Heat-bath dynamics of sequences of 3 letters with forbidden neighbours

Each site of an infinite chain holds one of a, b, c. There may be no string bb, cb or cc. A configuration's weight has a factor 2 for each a. At rate 1 each site is redrawn given all the others. Bound the generator's gap Δ in equilibrium.

All bounds are rounded outwards (lower ones down, upper ones up). The percentage width comes from the printed bounds, as does the percentage after “at least”, which is rounded down.

Minus the generator is H = Σhᵢ, with projectors hᵢ = 1 − (conditional average over site i). In each context, with a dot for that site, the odds of a:b:c are
2:1:1 in a·a
2:1:0 in a·c
2:0:1 in b·a
Elsewhere its value is forced.
The moves connect all fillings of 2 or more sites, so only constants are invariant.

Path coupling gives Δ ≥ κ if a one-site difference between two copies always heals faster, by κ, than it spreads. The same update rule extends to forbidden configurations, so the copies may pass through those. The difference heals at rate 1, and spreads at the total variation by which it shifts a neighbour's law. When the site beyond is a, b, c, that is:
difference | left | right | worst total
a/b | 1/2, 1/3, 0 | 1/4, 0, 1/3 | 5/6
a/c | 1/4, 1/3, 0 | 1/2, 0, 1/3 | 5/6
b/c | 1/3, 0, 0 | 1/3, 0, 0 | 2/3
So κ = 1 − 5/6 = 1/6.

On 2 free sites (in parentheses) between fixed ones, the nonzero blocks of H are
a(aa,ab,ac,ba,bc,ca)a: [[12,−3,−3,−3,0,−3], [−6,9,−3,0,0,0], [−6,−3,13,0,−4,0], [−6,0,0,13,−4,−3], [0,0,−8,−8,16,0], [−6,0,0,−3,0,9]]/12, characteristic polynomial x(x − 2)(12x² − 22x + 9)(12x² − 26x + 13), eigenvalues 0, (11 − √13)/12, (13 − √13)/12, (11 + √13)/12, (13 + √13)/12, …
a(aa,ba,ca)b (and 1 more with this spectrum): [[2,−1,−1], [−2,3,−1], [−2,−1,3]]/4, eigenvalues 0, 1 (×2)
a(aa,ab,ba,ca)c (and 1 more with this spectrum): [[10,−4,−3,−3], [−8,8,0,0], [−6,0,9,−3], [−6,0,−3,9]]/12, characteristic polynomial x(x − 1)(6x² − 12x + 5), eigenvalues 0, (6 − √6)/6, 1, (6 + √6)/6
b(aa,ca)b (and 1 more with this spectrum): [[1,−1], [−2,2]]/3, eigenvalues 0, 1
b(aa,ab,ca)c: [[2,−1,−1], [−2,2,0], [−2,0,2]]/3, eigenvalues 0, 2/3, 4/3

A short certificate, checked exactly, is M = {h₁,h₂} + ΣᵢΣ_P aᵢ(P) Pᵢ ≥ 0, where h = ΣP, with one projector P for each context:
context | a₁, a₂ | 1 − Σa
a·a | 0.39, 0.39 | 0.22
a·c | 0.35, 0.43 | 0.22
b·a | 0.45, 0.33 | 0.22
The anticommutators have total weight 1 at distance 1, as in H², and farther terms commute and have products ≥ 0. So the translates of M add up to at most H² − 0.22H, and Δ ≥ 0.22.

The transfer matrix on a, b, c is [[2,1,1], [2,0,1], [2,0,0]]. From x³ − 2x² − 4x − 2 = 0 its top eigenvalue is 3.365, with left vector (1, 0.2972, 0.3855) and right (1, 0.7709, 0.5943). Unrounded, these give P(aa) = 0.408, P(ab) = 0.157, P(ac) = 0.121, P(ba) = 0.121, P(bc) = 0.0360, P(ca) = 0.157.

Upper bounds. A test function Σₓe^(ikx)uₓ gives Δ ≤ f/S, its Dirichlet form over its variance, per site. Below, [w] is 1 where the string w occurs and 0 elsewhere. For u = [a] at k = π, f sums probability × rate × |change|² over one direction of each move that contributes: (b→a)a 0.1211 × 1/2 × 1; (b→a)c 0.03599 × 2/3 × 1; a(c→a) 0.1211 × 1/2 × 1; b(c→a) 0.03599 × 2/3 × 1. S is the Fourier sum of the covariances at all distances, and both come from unrounded values. The best few distinct bounds from each length of string, with k the best multiple of π/2 or π/3 for each u:
u | mean | covariance at distance 0, 1, … | k | S | f | Δ ≤
[a] | 0.686 | 0.215, −0.0627, 0.0141 | π | 0.3745 | 0.1691 | 0.452
[b] | 0.157 | 0.132, −0.0247, 0.00306 | π | 0.18725 | 0.11483 | 0.614
[a] − [b] | 0.529 | 0.563, −0.150, 0.0313 | π | 0.936 | 0.453 | 0.484
[b] − [c] | 0 | 0.314, −0.0360, −0.00189 | π | 0.3745 | 0.2902 | 0.775
[ab] | 0.157 | 0.132, −0.0247, 0.00306 | π | 0.18725 | 0.11483 | 0.614
[ac] | 0.121 | 0.106, −0.0147, 0.00672 | π | 0.1542 | 0.1148 | 0.745
[aab] | 0.0934 | 0.0847, −0.00872, −0.00872 | π | 0.0827 | 0.0850 | 1.03
[aba] | 0.121 | 0.106, −0.0147, 0.00672 | π | 0.1542 | 0.1148 | 0.745
Optimizing u on 2, 3, 4, 5, 6 sites (3, 7, 15, 32, 69 parameters, 0.05 s) gives Δ ≤ 0.452, 0.441434, 0.441417, 0.441416, 0.441416 at k = π.

Lower bounds. Let εₘ be the least nonzero level of m consecutive terms with the worst fixed boundary. Terms more than 1 apart commute, so their products are ≥ 0, and ‖h‖ ≤ 1. Squaring the block and adding its translates, as Knabe did, then gives Δ ≥ (mεₘ − 1)/(m − 1). Gosset and Mozgunov's weights j(m + 1 − j) on the terms give (ε₇ − 1/12) at m = 7. More flexibly, a semidefinite program makes Σᵢⱼhᵢhⱼ/(m − |i − j|) − γΣhᵢ/m + Y⊗1 − 1⊗Y ≥ 0 on the block, where Y acts on the excited states of m − 1 terms, within each class of strings that they connect. Over all translates Y cancels and only distant products are missing, so H² ≥ γH and Δ ≥ γ.
m | largest matrix | εₘ ≥ | that boundary | Knabe | Gosset–Mozgunov | unknowns in Y | γ | seconds
2 | 6 | 0.5917 | a…c | 0.1834 | 0.1834 | 5 | 0.293 | 0.03
3 | 13 | 0.4903 | b…c | 0.235 | 0.264 | 38 | 0.4329 | 0.06
4 | 28 | 0.4731 | b…c | 0.297 | 0.325 | 210 | 0.44126 | 0.1
5 | 60 | 0.4610 | b…c | 0.326 | 0.347 | 1041 | 0.441407 | 0.6
6 | 129 | 0.4552 | b…c | 0.346 | 0.360 | – | not run | 0.04
7 | 277 | 0.4517 | b…c | 0.360 | 0.368 | – | not run | 0.1

What mattered at m = 5. Each version of that inequality is limited by a worst block state (uncertified), whose products at distance 0, 1, … add up to about the best γ, in units of its energy. With Y = 0 it has 10.0, 25.5, 29.0, 25.5, 10.0% of its energy on successive terms, whereas Y forces equal shares.
version | % of its energy in the leading contexts | products by distance | γ
Y = 0 | a·a: 65.2, a·c: 17.4, b·a: 17.4 | 1.000, −0.693, 0.028, ≈0, ≈0 | 0.334
no products beyond distance 1 | a·a: 72, a·c: 14, b·a: 14 | 1.000, −0.629 | 0.371
full | a·a: 72, a·c: 14, b·a: 14 | 1.000, −0.585, 0.027, ≈0, ≈0 | 0.441407

So 0.441407 ≤ Δ ≤ 0.441416, a width of 0.0020% of the upper bound. The level ε₇ exceeds Δ by at least 2.3%.